A sum of squares for a Heisenberg magnet on a graph of five sites and seven bonds

Site i has spin sᵢ and spin vector Sᵢ (ħ = 1). Enclose the lowest eigenvalue E₀ of
  (a) H = S₁·S₂ + S₁·S₃ + S₁·S₄ + S₂·S₃ + S₂·S₄ + S₃·S₄ + S₄·S₅, with all spins 1/2
  (b) H = 2S₁·S₂ + 2S₁·S₃ + S₁·S₄ + 2S₂·S₃ + S₂·S₄ + S₃·S₄ + 2S₄·S₅, with all spins 1/2

Bounds are rounded outwards (lower ones down, upper ones up). Percentages come from the rounded numbers as printed.

(a) The aim is to write the energy as a constant plus squares A†A, whose means cannot be negative. Write [i j] for 4Sᵢ·Sⱼ. For spins ½, [i j]² = 3 − 2[i j] and [i j][j k] + [j k][i j] = 2[i k]. H is unchanged by the site permutations (1 2 3) and (1 2). Average the ground state over the group that these generate, and write ≃ between operators that then have equal means. Let K = 4H ≃ 3[1 2] + 3[1 4] + [4 5], and take
  A₁ = 13 + 3[1 2] + 3[1 3] − [1 5] + 3[2 3] − [2 5] − [3 5]
    A₁² = 259 + 80[1 2] + 80[1 3] − 40[1 5] + 80[2 3] − 40[2 5] − 40[3 5] − 6[1 2][3 5] − 6[1 3][2 5] − 6[1 5][2 3] ≃ 259 + 240[1 2] − 120[1 5] − 18[1 2][3 5]
  A₂ = 4 + [1 4] + [2 4] + [3 4] + [4 5]
    A₂² = 28 + 6[1 4] + 6[2 4] + 6[3 4] + 6[4 5] + 2[1 2] + 2[1 3] + 2[1 5] + 2[2 3] + 2[2 5] + 2[3 5] ≃ 28 + 18[1 4] + 6[4 5] + 6[1 2] + 6[1 5]
Let W = A₁² + 20A₂², and compare it with the energy term by term:
operator | coefficient in W | in 120K
[1 2] | 240 + 20·6 = 360 | 360
[1 4] | 20·18 = 360 | 360
[4 5] | 20·6 = 120 | 120
[1 5] | −120 + 20·6 = 0 | 0
[1 2][3 5] | −18 | 0
1 | 259 + 20·28 = 819 | 0
So 120K ≃ W − 819 + 18[1 2][3 5]. As ⟨W⟩ ≥ 0 and each bracket is −3 or 1, 4E₀ ≥ (−819 − 54)/120 = −7.275.

For an upper bound, take the state with
  S₁ + S₅ (spin 1) and S₄ coupled to spin 1/2 up, with scalar product −1 and ⟨S₁ᶻ⟩ = ⟨S₅ᶻ⟩ = 1/3, ⟨S₄ᶻ⟩ = −1/6
  the singlet S₂·S₃ = −3/4
In a group of sites at its largest spin p, Sᵢ acts as sᵢ/p times the group's spin, and an inner bond gives sᵢsⱼ. The moments follow from a rule: if spins p and q are coupled to total spin S with Sᶻ = S, the first has the mean z component [S(S+1) + p(p+1) − q(q+1)]/(2S + 2). A bond between separate factors of the state gives ⟨Sᵢᶻ⟩⟨Sⱼᶻ⟩. This gives ⟨H⟩ = −1/2 − 3/4 − 1/2 = −7/4 = −1.75.

Hence −1.8188 ≤ E₀ ≤ −1.75, a gap of 3.9% of the trial energy's depth below the spectrum's mean (at 0). Numerically (uncertified) E₀ ≈ −1.7500, so the lower bound has all of the slack.

(b) Average as before. Let K = 4H ≃ 6[1 2] + 3[1 4] + 2[4 5], and take
  A₁ = 3 + [1 2] + [1 3] + [2 3]
    A₁² = 18 + 6[1 2] + 6[1 3] + 6[2 3] ≃ 18 + 18[1 2]
  A₂ = [1 4] + [1 5] + [2 4] + [2 5] + [3 4] + [3 5]
    A₂² = 18 − 2[1 4] + 6[4 5] + 4[1 2] + 2[1 4][2 5] + 4[1 3] + 2[1 4][3 5] − 2[1 5] + 2[1 5][2 4] + 2[1 5][3 4] − 2[2 4] + 4[2 3] + 2[2 4][3 5] − 2[2 5] + 2[2 5][3 4] − 2[3 4] − 2[3 5] ≃ 18 − 6[1 4] + 6[4 5] + 12[1 2] + 12[1 4][2 5] − 6[1 5]
  A₃ = 10 + 2[1 4] + [2 4] − [2 5] + 2[3 4] + 3[4 5]
    A₃² = 157 + 32[1 4] + 12[2 4] − 16[2 5] + 32[3 4] + 40[4 5] + 4[1 2] − 4[1 4][2 5] + 8[1 3] + 12[1 5] + 4[2 3] − 4[2 5][3 4] + 12[3 5] ≃ 157 + 76[1 4] + 8[1 5] + 40[4 5] + 16[1 2] − 8[1 4][2 5]
Let W = 20A₁² + 2A₂² + 3A₃²:
operator | in W | in 72K
[1 2] | 20·18 + 2·12 + 3·16 = 432 | 432
[1 4] | 2·(−6) + 3·76 = 216 | 216
[4 5] | 2·6 + 3·40 = 132 | 144
[1 4][2 5] | 2·12 + 3·(−8) = 0 | 0
[1 5] | 2·(−6) + 3·8 = 12 | 0
1 | 20·18 + 2·18 + 3·157 = 867 | 0
So 72K ≃ W − 867 + 12[4 5] − 12[1 5]. Thus 4E₀ ≥ (−867 − 36 − 12)/72 = −305/24 ≥ −12.7084.

For an upper bound, take 3a − b, where a = (1,2)(4,5), b = (1,2)(3,4) are products of singlets (↑↓ − ↓↑)/√2, with the free spin up. Between two of them, Sᵢ·Sⱼ is −3/4 or 3/4 times the overlap if their bonds link i to j in an odd or even number of steps, and otherwise 0. So
  ⟨a|H|a⟩ = (3/4)(−2 − 2) = −3
  ⟨a|b⟩ = −1/2, ⟨a|H|b⟩ = (−3/8)(−2 − 1 − 2) = 15/8
  ⟨b|H|b⟩ = (3/4)(−2 − 1) = −9/4
and ⟨H⟩ = [9·(−3) − 6·(15/8) − 9/4]/[9 − 6·(−1/2) + 1] = −81/26 ≤ −3.1153.

Hence −3.1771 ≤ E₀ ≤ −3.1153, a gap of 2.0% of the trial energy's depth below the spectrum's mean (at 0). Numerically E₀ ≈ −3.1160, so the lower bound has 99% of the slack.